An exotic atom with one τ⁻, two p̄ and three π⁻ around a charge 8

One τ⁻, two p̄ and three π⁻, with masses rounded to 13, 6.7 and 1, move in the continuum around a fixed point charge, with Coulomb forces alone: H = Σ (pᵢ²/(2mᵢ) − 8/rᵢ) + Σ 1/rᵢⱼ. The p̄ are spin-½ fermions. The π⁻ are bosons. Bound the lowest energy E.

Final and intermediate bounds are rounded outwards (lower ones down, upper ones up). Gaps come from the printed bounds.

1. No repulsion. The 1s orbitals have exponents 104, 53.6 and 8 and energies −416, −214.4 and −32, so E ≥ −416 − 2·214.4 − 3·32 = −940.8.

2. Pair projections. By Cauchy–Schwarz, 1/rᵢⱼ is at least 1/⟨rᵢⱼ⟩ times the projector on both being in 1s. For 1s exponents a and b, ⟨r⟩ = 3/(2a) + 3/(2b) − (3a² + 7ab + 3b²)/(2(a + b)³). With lengths in units of 1/8:
τ⁻p̄: ⟨r⟩ = 3/26 + 3/13.4 − (3·13² + 7·13·6.7 + 3·6.7²)/(2·19.7³) ≤ 0.2575, and 8/0.2575 ≥ 31.06
τ⁻π⁻: ⟨r⟩ = 3/26 + 3/2 − (3·13² + 7·13 + 3·1²)/(2·14³) ≤ 1.506, and 8/1.506 ≥ 5.31
p̄p̄: ⟨r⟩ = 35/(16·6.7) ≤ 0.3265, and 8/0.3265 ≥ 24.50
p̄π⁻: ⟨r⟩ = 3/13.4 + 3/2 − (3·6.7² + 7·6.7 + 3·1²)/(2·7.7³) ≤ 1.522, and 8/1.522 ≥ 5.25
π⁻π⁻: ⟨r⟩ = 35/16 ≤ 2.188, and 8/2.188 ≥ 3.65
Leaving 1s costs at least 312 for τ⁻, 160.8 for p̄ and 24 for π⁻. The projectors commute, so it's enough to list the extra energy by how many of each species stay in 1s:
(1, 2, 3): 2·31.06 + 3·5.31 + 24.50 + 6·5.25 + 3·3.65 = 145
(1, 2, 2): 24 + 2·31.06 + 2·5.31 + 24.50 + 4·5.25 + 3.65 = 145.89
(1, 2, 1): 2·24 + 2·31.06 + 5.31 + 24.50 + 2·5.25 = 150.43
(1, 2, 0): 3·24 + 2·31.06 + 24.50 = 158.62
(1, 1, 3): 160.8 + 31.06 + 3·5.31 + 3·5.25 + 3·3.65 = 234.49
(0, 2, 3): 312 + 24.50 + 6·5.25 + 3·3.65 = 378.95
In all other cases the excitations alone cost more than the first row. The least is at (1, 2, 3), so E ≥ −940.8 + 145 = −795.8.

3. A trial state. The orbital e^(−ar) has ⟨p²⟩ = a² and ⟨1/r⟩ = a, and repels e^(−br) by ab(a² + 3ab + b²)/(a + b)³. Use e^(−100r) for τ⁻, e^(−47r) for p̄ and e^(−4r) for π⁻, with opposite spins for the two p̄.
τ⁻: 100²/26 − 8·100 ≤ −415.3
p̄: 47²/13.4 − 8·47 ≤ −211.1
π⁻: 4²/2 − 8·4 = −24
τ⁻p̄: ⟨1/r⟩ = 100·47·(100² + 3·100·47 + 47²)/147³ ≤ 38.93
τ⁻π⁻: ⟨1/r⟩ = 100·4·(100² + 3·100·4 + 4²)/104³ ≤ 3.99
p̄p̄: ⟨1/r⟩ = 5·47/8 ≤ 29.38
p̄π⁻: ⟨1/r⟩ = 47·4·(47² + 3·47·4 + 4²)/51³ ≤ 3.96
π⁻π⁻: ⟨1/r⟩ = 5·4/8 = 2.5
E ≤ −415.3 − 2·211.1 − 3·24 + 2·38.93 + 3·3.99 + 29.38 + 6·3.96 + 3·2.5 ≤ −759.0.

Result: −795.8 ≤ E ≤ −759.0. The gap is 20.2% of the trial energy's rise above step 1, 181.8. The trial orbitals correspond to charges of about 7.69 for τ⁻, 7.01 for p̄ and 4.00 for π⁻.

Second case. One τ⁻, two p̄ and three π⁻, with masses rounded to 13, 6.7 and 1, move in the continuum around a fixed point charge, with Coulomb forces alone: H = Σ (pᵢ²/(2mᵢ) − 10/rᵢ) + Σ 1/rᵢⱼ.

1. No repulsion. The 1s orbitals have exponents 130, 67 and 10 and energies −650, −335 and −50, so E ≥ −650 − 2·335 − 3·50 = −1470.

2. Pair projections. With lengths in units of 1/10:
τ⁻p̄: ⟨r⟩ = 3/26 + 3/13.4 − (3·13² + 7·13·6.7 + 3·6.7²)/(2·19.7³) ≤ 0.2575, and 10/0.2575 ≥ 38.83
τ⁻π⁻: ⟨r⟩ = 3/26 + 3/2 − (3·13² + 7·13 + 3·1²)/(2·14³) ≤ 1.506, and 10/1.506 ≥ 6.64
p̄p̄: ⟨r⟩ = 35/(16·6.7) ≤ 0.3265, and 10/0.3265 ≥ 30.62
p̄π⁻: ⟨r⟩ = 3/13.4 + 3/2 − (3·6.7² + 7·6.7 + 3·1²)/(2·7.7³) ≤ 1.522, and 10/1.522 ≥ 6.57
π⁻π⁻: ⟨r⟩ = 35/16 ≤ 2.188, and 10/2.188 ≥ 4.57
Leaving 1s costs at least 487.5 for τ⁻, 251.2 for p̄ and 37.5 for π⁻.
(1, 2, 3): 2·38.83 + 3·6.64 + 30.62 + 6·6.57 + 3·4.57 = 181.33
(1, 2, 2): 37.5 + 2·38.83 + 2·6.64 + 30.62 + 4·6.57 + 4.57 = 189.91
(1, 2, 1): 2·37.5 + 2·38.83 + 6.64 + 30.62 + 2·6.57 = 203.06
(1, 2, 0): 3·37.5 + 2·38.83 + 30.62 = 220.78
(1, 1, 3): 251.2 + 38.83 + 3·6.64 + 3·6.57 + 3·4.57 = 343.37
(0, 2, 3): 487.5 + 30.62 + 6·6.57 + 3·4.57 = 571.25
In all other cases the excitations alone cost more than the first row. The least is at (1, 2, 3), so E ≥ −1470 + 181.33 ≥ −1288.7.

3. A trial state. Use e^(−127r) for τ⁻, e^(−60r) for p̄ and e^(−6r) for π⁻, with opposite spins for the two p̄.
τ⁻: 127²/26 − 10·127 ≤ −649.6
p̄: 60²/13.4 − 10·60 ≤ −331.3
π⁻: 6²/2 − 10·6 = −42
τ⁻p̄: ⟨1/r⟩ = 127·60·(127² + 3·127·60 + 60²)/187³ ≤ 49.63
τ⁻π⁻: ⟨1/r⟩ = 127·6·(127² + 3·127·6 + 6²)/133³ ≤ 5.98
p̄p̄: ⟨1/r⟩ = 5·60/8 = 37.5
p̄π⁻: ⟨1/r⟩ = 60·6·(60² + 3·60·6 + 6²)/66³ ≤ 5.91
π⁻π⁻: ⟨1/r⟩ = 5·6/8 = 3.75
E ≤ −649.6 − 2·331.3 − 3·42 + 2·49.63 + 3·5.98 + 37.5 + 6·5.91 + 3·3.75 ≤ −1236.7.

Result: −1288.7 ≤ E ≤ −1236.7. The gap is 22.3% of the trial energy's rise above step 1, 233.3. The trial orbitals correspond to charges of about 9.77 for τ⁻, 8.96 for p̄ and 6.00 for π⁻.

Third case. One τ⁻, two p̄ and three π⁻, with masses rounded to 13, 6.7 and 1, move in the continuum around a fixed point charge, with Coulomb forces alone: H = Σ (pᵢ²/(2mᵢ) − 12/rᵢ) + Σ 1/rᵢⱼ.

1. No repulsion. The 1s orbitals have exponents 156, 80.4 and 12 and energies −936, −482.4 and −72, so E ≥ −936 − 2·482.4 − 3·72 = −2116.8.

2. Pair projections. With lengths in units of 1/12:
τ⁻p̄: ⟨r⟩ = 3/26 + 3/13.4 − (3·13² + 7·13·6.7 + 3·6.7²)/(2·19.7³) ≤ 0.2575, and 12/0.2575 ≥ 46.60
τ⁻π⁻: ⟨r⟩ = 3/26 + 3/2 − (3·13² + 7·13 + 3·1²)/(2·14³) ≤ 1.506, and 12/1.506 ≥ 7.96
p̄p̄: ⟨r⟩ = 35/(16·6.7) ≤ 0.3265, and 12/0.3265 ≥ 36.75
p̄π⁻: ⟨r⟩ = 3/13.4 + 3/2 − (3·6.7² + 7·6.7 + 3·1²)/(2·7.7³) ≤ 1.522, and 12/1.522 ≥ 7.88
π⁻π⁻: ⟨r⟩ = 35/16 ≤ 2.188, and 12/2.188 ≥ 5.48
Leaving 1s costs at least 702 for τ⁻, 361.8 for p̄ and 54 for π⁻.
(1, 2, 3): 2·46.60 + 3·7.96 + 36.75 + 6·7.88 + 3·5.48 = 217.55
(1, 2, 2): 54 + 2·46.60 + 2·7.96 + 36.75 + 4·7.88 + 5.48 = 236.87
(1, 2, 1): 2·54 + 2·46.60 + 7.96 + 36.75 + 2·7.88 = 261.67
(1, 2, 0): 3·54 + 2·46.60 + 36.75 = 291.95
(1, 1, 3): 361.8 + 46.60 + 3·7.96 + 3·7.88 + 3·5.48 = 472.36
(0, 2, 3): 702 + 36.75 + 6·7.88 + 3·5.48 = 802.47
In all other cases the excitations alone cost more than the first row. The least is at (1, 2, 3), so E ≥ −2116.8 + 217.55 = −7597/4 ≥ −1899.3.

3. A trial state. Use e^(−153r) for τ⁻, e^(−74r) for p̄ and e^(−9r) for π⁻, with opposite spins for the two p̄.
τ⁻: 153²/26 − 12·153 ≤ −935.6
p̄: 74²/13.4 − 12·74 ≤ −479.3
π⁻: 9²/2 − 12·9 = −67.5
τ⁻p̄: ⟨1/r⟩ = 153·74·(153² + 3·153·74 + 74²)/227³ ≤ 60.84
τ⁻π⁻: ⟨1/r⟩ = 153·9·(153² + 3·153·9 + 9²)/162³ ≤ 8.95
p̄p̄: ⟨1/r⟩ = 5·74/8 = 46.25
p̄π⁻: ⟨1/r⟩ = 74·9·(74² + 3·74·9 + 9²)/83³ ≤ 8.80
π⁻π⁻: ⟨1/r⟩ = 5·9/8 ≤ 5.63
E ≤ −935.6 − 2·479.3 − 3·67.5 + 2·60.84 + 3·8.95 + 46.25 + 6·8.80 + 3·5.63 ≤ −1832.2.

Result: −1899.3 ≤ E ≤ −1832.2. The gap is 23.6% of the trial energy's rise above step 1, 284.6. The trial orbitals correspond to charges of about 11.8 for τ⁻, 11.0 for p̄ and 9.00 for π⁻.